Proving Temple's hypothesis for ¹Σg⁺, ³Σu⁺ and ¹Σu⁺ in LiH₂³⁺ (line, R = 2.5 bohr)

Two electrons move in the continuum around fixed nuclei: H(1), Li and H(2) lie on a line in that order, with spacing R, where R = 2.5. In atomic units Ĥ = h₁ + h₂ + 1/r₁₂, with h = −∇²/2 − 1/r_H(1) − 3/r_Li − 1/r_H(2). Energies omit the nuclear repulsion, 2·3/2.5 + 1/5 = 2.6. The point group is D∞h, of whose rotations about the z axis only multiples of 45° are used to sort the states. In each of the sectors ¹Σg⁺ (totally symmetric), ³Σu⁺ (transforming like z) and ¹Σu⁺, the levels are E₀ ≤ E₁ ≤ …, with each multiplet counted once. How much repulsion must a bound on E₁ keep for Temple's inequality to bound E₀?

Bounds are rounded outwards (lower ones and ρ down, upper ones up). Gaps and widths come from the printed numbers, and the gaps are rounded up.

For a normalized ψ of K symmetrized correlated Gaussians, λ = ⟨Ĥ⟩ is an upper bound and r = (Ĥ − λ)ψ is the residual. If λ < ρ ≤ E₁, then (Ĥ − E₀)(Ĥ − ρ) ≥ 0, which gives Temple's E₀ ≥ λ − ‖r‖²/(ρ − λ). Even with half its kinetic energy, h is certified to stay above −10.9. So with T the electrons' kinetic energy and any s > 0, Ĥ + c ≥ (T + s)/2 for c = 21.8 + s/2. Dividing the product by Ĥ + c discounts the residual's short wavelengths, and gives the weighted bound E₀ ≥ λ − μ(ρ + c)/(ρ − λ) for a certified μ ≥ 2⟨r|(T + s)⁻¹|r⟩. Both norms are rounded up far enough to cover the rounding of λ.

The states of h below −0.6 are counted by the eigenvalues above 1 of its Birman–Schwinger kernel. Expanding that in 1950 Sturmians, with a bound on the rest, shows that eigenvalue number 31 is at most 0.977, so there are only 30: 6×σg + 4×σu + 4×πu + 2×πg + 2×δg + δu + φu. Gaussian orbitals |i⟩ approximate those, and 3×σu + 4×σg + 2×πu + πg + δg more, marked °, allow for correlation. Bounds on their residuals prove h ≥ Σ eᵢ|i⟩⟨i| − 0.6(1 − P), where P projects on all 45. These are the main ones used below, with their radius about the centre of charge, their mean inverse distance from each kind of centre (which shows where they sit) and their e:

orbital | √⟨r²⟩ | ⟨1/r_H(1)⟩ | ⟨1/r_Li⟩ | e
1σg | 0.577 | 0.40 | 3.00 | −5.302
1σu | 1.98 | 0.57 | 0.67 | −2.122
2σg | 2.21 | 0.56 | 0.68 | −2.019
3σg | 2.5 | 0.53 | 0.57 | −1.468
2σu | 2.8 | 0.58 | 0.58 | −1.350
4σg | 3.8 | 0.30 | 0.41 | −1.033
3σu | 3.9 | 0.36 | 0.30 | −0.909
4σu | 5.2 | 0.27 | 0.29 | −0.715
6σg | 6.0 | 0.23 | 0.27 | −0.639
6σu° | 3.9 | 0.54 | 0.52 | −0.289
8σg° | 4.1 | 0.50 | 0.54 | −0.259
7σu° | 1.6 | 0.57 | 1.62 | 1.309
10σg° | 1.1 | 0.41 | 4.51 | 2.935

Without repulsion a configuration has its bare energy, the sum of its e. A state with an electron outside P is only known to lie above −5.302 − 0.6 = −5.902, a ceiling on every bound from these orbitals. Bazley's projection restores part of the repulsion: by Cauchy–Schwarz, 1/r₁₂ is at least the operator that is (Q r₁₂ Q)⁻¹ on a set Q of configurations and 0 elsewhere, so that replacement lowers every level. A bound is set either by an eigenvalue of the matrix inside Q or by something left outside. Q starts from the lowest two configurations. Each later step adds the lowest one outside if that holds the bound down, and otherwise the one that gains most at that step. The first few give a certificate: with their bare energies D on a diagonal and a rounded matrix M ≥ Q r₁₂ Q, completing squares in D + M⁻¹ − x leaves as many negative ones as there are eigenvalues below x. That is done with the exact M⁻¹ and shown rounded, without terms under 0.0005, and rounding M and x can leave it a little below the table's row for the same configurations. The conclusions use each table's last row, and not these short certificates. Each table also shows how far below λ the two bounds on E₀ fall with that ρ, rounded up.

¹Σg⁺ has 10·11/2 (σg⊗σg) + 7·8/2 (σu⊗σu) + 6·7/2 (πu⊗πu) + 3·4/2 (πg⊗πg) + 3·4/2 (δg⊗δg) + 1·2/2 (δu⊗δu) + 1·2/2 (φu⊗φu) = 118 configurations. With K = 128 (12 s), λ = −8.88096307, ‖r‖² = 0.362, s = 5, c = 24.3 and μ = 4.20×10⁻⁷.

added to Q | its bare energy | ρ set by | ρ | ρ − λ | Temple gap | weighted gap
nothing |  | 1σg 2σg | −7.321 | 1.55996307 | 0.233 | 0.00000458
(1σg)² | −5.302 − 5.302 = −10.604 | 1σg 2σg | −7.321 | 1.55996307 | 0.233 | 0.00000458
1σg 2σg | −5.302 − 2.019 = −7.321 | Q's matrix | −6.834 | 2.04696307 | 0.177 | 0.00000359
1σg 4σg | −5.302 − 1.033 = −6.335 | Q's matrix | −6.820 | 2.06096307 | 0.176 | 0.00000357
1σg 10σg° | −5.302 + 2.935 = −2.367 | Q's matrix | −6.814 | 2.06696307 | 0.176 | 0.00000356
1σg 8σg° | −5.302 − 0.259 = −5.561 | Q's matrix | −6.808 | 2.07296307 | 0.175 | 0.00000355
1σg 6σg | −5.302 − 0.639 = −5.941 | Q's matrix | −6.798 | 2.08296307 | 0.174 | 0.00000353
all 118 |  | Q's matrix | −6.776 | 2.10496307 | 0.172 | 0.00000350

Dropping the repulsion already gives ρ > λ. For the first three, with x = −6.821:

rows of M | rows of M⁻¹, to four decimals | diagonal of D + M⁻¹ − x
0.731  −0.192  −0.086 | 1.4112  0.1404  0.0538 | −2.3718
−0.192  2.130  −0.524 | 0.1404  0.5008  0.0758 | 0.0008
−0.086  −0.524  3.622 | 0.0538  0.0758  0.2883 | 0.7743

The quadratic form is about −2.372(v₁ − 0.059v₂ − 0.023v₃)² + 0.776(v₃ + 0.102v₂)² + 0.0011v₂². Outside Q nothing is below 1σg 3σg at −6.770, so E₁ ≥ −6.821, against the table's −6.820.

³Σu⁺ has 10·7 (σg⊗σu) + 6·3 (πu⊗πg) + 3·1 (δg⊗δu) = 91 configurations. With K = 128 (11 s), λ = −6.8652154, ‖r‖² = 0.375, s = 5, c = 24.3 and μ = 3.65×10⁻⁶.

added to Q | its bare energy | ρ set by | ρ | ρ − λ | Temple gap | weighted gap
nothing |  | 1σg 2σu | −6.652 | 0.2132154 | 1.76 | 0.0003022
1σg 1σu | −5.302 − 2.122 = −7.424 | 1σg 2σu | −6.652 | 0.2132154 | 1.76 | 0.0003022
1σg 2σu | −5.302 − 1.350 = −6.652 | 1σg 3σu | −6.211 | 0.6542154 | 0.574 | 0.0001010
1σg 3σu | −5.302 − 0.909 = −6.211 | Q's matrix | −6.205 | 0.6602154 | 0.568 | 0.0001001
1σg 4σu | −5.302 − 0.715 = −6.017 | Q's matrix | −6.195 | 0.6702154 | 0.560 | 0.0000987
1σg 6σu° | −5.302 − 0.289 = −5.591 | Q's matrix | −6.183 | 0.6822154 | 0.550 | 0.0000970
1σg 7σu° | −5.302 + 1.309 = −3.993 | Q's matrix | −6.173 | 0.6922154 | 0.542 | 0.0000956
all 91 |  | Q's matrix | −6.155 | 0.7102154 | 0.529 | 0.0000933

Dropping the repulsion already gives ρ > λ. For the first three, with x = −6.206:

rows of M | rows of M⁻¹, to four decimals | diagonal of D + M⁻¹ − x
1.946  −0.629  0.138 | 0.5581  0.1344  −0.0109 | −0.6599
−0.629  2.590  −0.268 | 0.1344  0.4213  0.0251 | −0.0247
0.138  −0.268  3.759 | −0.0109  0.0251  0.2682 | 0.2632

The quadratic form is about −0.660(v₁ − 0.204v₂ + 0.017v₃)² + 0.263(v₃ + 0.087v₂)² + 0.0007v₂². Outside Q nothing is below 1σg 4σu at −6.017, so E₁ ≥ −6.206, against the table's −6.205.

¹Σu⁺ has 10·7 (σg⊗σu) + 6·3 (πu⊗πg) + 3·1 (δg⊗δu) = 91 configurations. With K = 128 (11 s), λ = −6.8374230, ‖r‖² = 0.344, s = 5, c = 24.3 and μ = 3.70×10⁻⁶.

added to Q | its bare energy | ρ set by | ρ | ρ − λ | Temple gap | weighted gap
nothing |  | 1σg 2σu | −6.652 | 0.1854230 | 1.86 | 0.0003522
1σg 1σu | −5.302 − 2.122 = −7.424 | 1σg 2σu | −6.652 | 0.1854230 | 1.86 | 0.0003522
1σg 2σu | −5.302 − 1.350 = −6.652 | 1σg 3σu | −6.211 | 0.6264230 | 0.550 | 0.0001069
1σg 3σu | −5.302 − 0.909 = −6.211 | Q's matrix | −6.174 | 0.6634230 | 0.519 | 0.0001011
1σg 7σu° | −5.302 + 1.309 = −3.993 | Q's matrix | −6.161 | 0.6764230 | 0.509 | 0.0000993
1σg 6σu° | −5.302 − 0.289 = −5.591 | Q's matrix | −6.143 | 0.6944230 | 0.496 | 0.0000968
1σg 4σu | −5.302 − 0.715 = −6.017 | Q's matrix | −6.124 | 0.7134230 | 0.483 | 0.0000943
all 91 |  | Q's matrix | −6.113 | 0.7244230 | 0.475 | 0.0000929

Dropping the repulsion already gives ρ > λ. For the first three, with x = −6.175:

rows of M | rows of M⁻¹, to four decimals | diagonal of D + M⁻¹ − x
1.873  −0.691  0.143 | 0.5940  0.1607  −0.0113 | −0.6550
−0.691  2.536  −0.264 | 0.1607  0.4407  0.0248 | −0.0363
0.143  −0.264  3.758 | −0.0113  0.0248  0.2683 | 0.2323

The quadratic form is about −0.655(v₁ − 0.245v₂ + 0.017v₃)² + 0.232(v₃ + 0.095v₂)² + 0.0010v₂². Outside Q nothing is below 1σg 4σu at −6.017, so E₁ ≥ −6.175, against the table's −6.174.

Below, E₀ is enclosed by λ and the smallest gap. Separate Ritz calculations bound E₁ from above. The width of E₀'s enclosure is given relative to the ionization energy (the ion's ground energy, from a separate trial function, less this level's upper bound: −5.300 + 8.880 = 3.580 for ¹Σg⁺, −5.300 + 6.865 = 1.565 for ³Σu⁺, −5.300 + 6.837 = 1.537 for ¹Σu⁺).

sector | leading configurations of E₀ → E₁ (uncertified) | E₀ | width | E₁ | E₁ − E₀
¹Σg⁺ | (1σg)² (96%) → 1σg 2σg (88%) | [−8.88096657, −8.88096307] | 0.000098% | [−6.776, −6.761] | [2.104, 2.120]
³Σu⁺ | 1σg 1σu (93%) → 1σg 2σu (84%) | [−6.8653087, −6.8652154] | 0.0060% | [−6.155, −6.140] | [0.710, 0.726]
¹Σu⁺ | 1σg 1σu (90%) → 1σg 2σu (73%) | [−6.8375159, −6.8374230] | 0.0060% | [−6.113, −6.090] | [0.724, 0.748]

The second Ritz value of ψ's Gaussians, −6.734 in ¹Σg⁺, −6.137 in ³Σu⁺ and −6.087 in ¹Σu⁺, is above E₁ and would be a false ρ. The lowest triplet is ³Σu⁺, as the same methods give ³Σg⁺ ≥ −6.824, ³Πu ≥ −6.516, ³Πg ≥ −6.108 and at least −5.993 in every other sector.